Relaxation rate of a birth–death process with self-repressed production

A count n = 0, 1, 2, … rises by one at rate b(n) = 6n + 40/(n + 2) (division + self-repressed production) and falls by one at rate d(n) = n(n − 1) + 0.5 min(n, 5) (pairwise competition + service). Bound the generator's gap Δ, with no cut-off on n.

Bounds are rounded outwards (lower ones down, upper ones up), and the constant B in Hardy's inequality is rounded up. Percentages come from the printed bounds.

For any observable f, the differences f(n+1) − f(n) decay under a tridiagonal matrix whose row n is −d(n), a(n) = b(n) + d(n+1), −b(n+1). Constants drop out, so its lowest level is Δ. A positive trial vector with successive ratios v(n) gives Chen's Barta-type bound Δ ≥ inf κ(n), κ = a(n) − d(n)/v(n−1) − b(n+1)v(n).
With v = 1, κ = (2n³ + 4n² − 18n + 4)/[(n + 2)(n + 3)] for n ≥ 5, and runs 7/6, −1/6, 0.5, 11/6, 145/42, 33/7, …. Its least value is at n = 1, and gives no bound.

From π(n+1)/π(n) = b(n)/d(n+1), the equilibrium π runs 0.000080, 0.0032, 0.021, 0.061, 0.113, 0.154, 0.169, 0.156, 0.124, 0.086, 0.054, 0.030, 0.016, 0.0074, 0.0032, …, with median 6. Hardy's inequality gives Δ ≥ 1/(4B), where B is the largest product of a tail's probability and the resistance Σ1/(πb) between it and the median. From the unrounded π, the largest on each side are 0.08492 × 1.102 for n ≤ 3 and 0.3227 × 0.2821 for n ≥ 8. So Δ ≥ 1/(4 × 0.0936) ≥ 2.67.

To force κ ≥ x, take p(n) = b(n+1)v(n) from the pivots p(n) = a(n) − x − b(n)d(n)/p(n−1):
n | b | d | a | p at x = 6.7, rounded down | at 6.9, up
0 | 20 | 0 | 20.5 | 13.8 | 13.6
1 | 58/3 | 0.5 | 67/3 | 14.9 | 14.8
2 | 22 | 3 | 29.5 | 18.3 | 18.2
3 | 26 | 7.5 | 40 | 22.6 | 22.4
4 | 92/3 | 14 | 319/6 | 27.4 | 27.1
5 | 250/7 | 22.5 | 955/14 | 32.1 | 31.7
6 | 41 | 32.5 | 85.5 | 37.2 | 36.6
7 | 418/9 | 44.5 | 1889/18 | 42.6 | 41.6
8 | 52 | 58.5 | 126.5 | 48.3 | 46.5
9 | 634/11 | 74.5 | 3303/22 | 54.5 | 50.9
10 | 190/3 | 92.5 | 1055/6 | 61.6 | 53.9
11 | 898/13 | 112.5 | 5293/26 | 70.7 | 52.5
12 | 524/7 | 134.5 | 3267/14 | 84.2 | 34.7
13 | 242/3 | 158.5 | 1591/6 | – | −110
As p(12) ≥ b(13), continue with v = 1. Then κ(13 + j) − 6.7 ≥ (20j³ + 753j² + 8923j + 32320)/[10(j + 15)(j + 16)] ≥ 0, so Δ ≥ 6.7. The pivot −110 shows that a finite block has a level at or below 6.9, so Δ ≤ 6.9.

The same two tests, with x optimized:
pivots kept | tail v | Δ ≥ | Δ ≤ | width over the best upper bound | seconds
3 | 1 | 0.420 | 15.7 | 224% | 0.1
6 | 1 | 3.60 | 10.4 | 99.8% | 0.1
9 | 1 | 6.03 | 7.88 | 27% | 0.1
12 | 1 | 6.737 | 7.01 | 4.0% | 0.1
15 | 1 | 6.8098 | 6.831 | 0.31% | 0.08
18 | 1 | 6.81377 | 6.81464 | 0.013% | 0.1
21 | 1 | 6.81389 | 6.81393 | <0.001% | 0.1

So 6.81389 ≤ Δ ≤ 6.81393, a width of under 0.001% of the upper bound. Hardy reaches 39% of that bound. The test function n has ⟨b⟩/Var n ≈ 44.4/5.62, about 1.16 times that bound (uncertified).